Consistent marginals for a spin-(½, ½, 1, ½) Heisenberg strip with four sites, one square and one pentagon per cell

Each cell n ∈ ℤ has spins aₙ, bₙ, cₙ and dₙ of lengths ½, ½, 1 and ½ (ħ = 1), and

H = Σₙ [aₙ·cₙ + cₙ·bₙ₊₁ + aₙ·dₙ + dₙ·bₙ₊₁ + bₙ·aₙ₊₁ + cₙ·cₙ₊₁].

Bound the ground-state energy per cell, e, by requiring a cluster's density matrix to look translation invariant.

Gaps and percentages come from the printed, rounded numbers, unless stated otherwise.

On the consecutive sites a₁, b₁, c₁, d₁, a₂, b₂, c₂ (written a₁…c₂), sharing each term equally among its copies gives

K = (1/2) (a₁·c₁ + a₂·c₂) + c₁·b₂ + a₁·d₁ + d₁·b₂ + b₁·a₂ + c₁·c₂,

whose translates add up to H. The lowest sectors of K begin at −4.432 for total spin ½ (19 multiplets), −3.441 for 3/2 (24) and −2.115 for 5/2 (16). So e ≥ −4.432 (bounds are verified and rounded outwards). Averaged over translations, the true state has the same reduced density matrix (marginal) on a₁b₁c₁ and a₂b₂c₂, and minimizing ⟨K⟩ under that condition raises the bound to −3.967. To see what matters, each row below requires one more operator to have the same mean on all its copies in the cluster. Each was picked for its gain and simplicity, from up to 13 tried at that step.

operator | copies' means in the previous optimal density matrix | e ≥ | part of the full gain so far | lost if only this row is dropped (from unrounded values)
bₙ·cₙ | −0.25, 0.45 | −4.067 | 78% | 70%
aₙ·bₙ | −0.08, 0.07 | −4.033 | 86% | 13%
aₙ·cₙ | −0.64, −0.31 | −4.012 | 90% | 12%
{aₙ·cₙ, cₙ·bₙ} (anticommutator) | −0.08, −0.32 | −3.967 | 100% | 10%

The multipliers of these conditions add terms that cancel between translates. Rounded, they give the certificate

K′ = 0.25 a₁·c₁ + 0.75 a₂·c₂ + c₁·b₂ + a₁·d₁ + d₁·b₂ + b₁·a₂ + c₁·c₂ − b₁·c₁ + b₂·c₂ − 0.5 a₁·b₁ + 0.5 a₂·b₂ + 0.25 {a₁·c₁, c₁·b₁} − 0.25 {a₂·c₂, c₂·b₂}.

The lowest sectors of K′ begin at −3.974 for total spin ½, −3.676 for 3/2 and −2.554 for 5/2. So e ≥ −3.974. The last row's −3.967 uses the multipliers before rounding, in a separate certificate.

Matrix-product states of bond dimension χ give e ≤ −2.722 (χ = 2), −3.131 (χ = 4), −3.285 (χ = 8), −3.325 (χ = 16) and −3.345 (χ = 32). The best product state found has −2.320, so the correlation energy is about 1.025. The table's three lower bounds impose no condition, equal means for the terms of H, and equal marginals. The gap from the third to −3.345 is given relative to the correlation energy.

best cluster tried of each length | states | no condition | terms of H | marginals | gap | time
a₁…c₂ | 288 | −4.432 | −4.427 | −3.967 | 61% | 0.1 s
a₁…d₂ | 576 | −4.261 | −4.219 | −3.835 | 48% | 0.2 s
c₁…c₃ | 1728 | −3.748 | −3.679 | −3.522 | 17% | 0.4 s
b₁…c₃ | 3456 | −3.824 | −3.662 | −3.449 | 10% | 1 s
d₁…b₄ | 4608 | −4.140 | −4.061 | −3.641 | 29% | 4 s

Hence −3.449 ≤ e ≤ −3.345. The lower bound comes from the marginals on b₁…c₃, by a separate certificate that is not printed. On d₁…b₄, operators outside H close 59% of the gap left at −4.061.

uncertified mean (a selection) | optimum on 7 spins | on 11 | trial state
aₙ·cₙ | −0.570 | −0.555 | −0.673
cₙ·bₙ₊₁ | −0.592 | −0.560 | −0.672
aₙ·dₙ | −0.477 | −0.480 | −0.475
dₙ·bₙ₊₁ | −0.500 | −0.467 | −0.476
bₙ·aₙ₊₁ | −0.411 | −0.113 | −0.020
cₙ·cₙ₊₁ | −1.415 | −1.466 | −1.028
bₙ·cₙ | 0.202 | 0.248 | 0.282
aₙ·bₙ | −0.030 | −0.083 | −0.101

The optimum has entropy 1.00 bits on a₁…c₂ but 3.08 on a₁b₁c₁, a drop that no translation-invariant state can have. On d₁…b₄ the drop is 1.3 bits.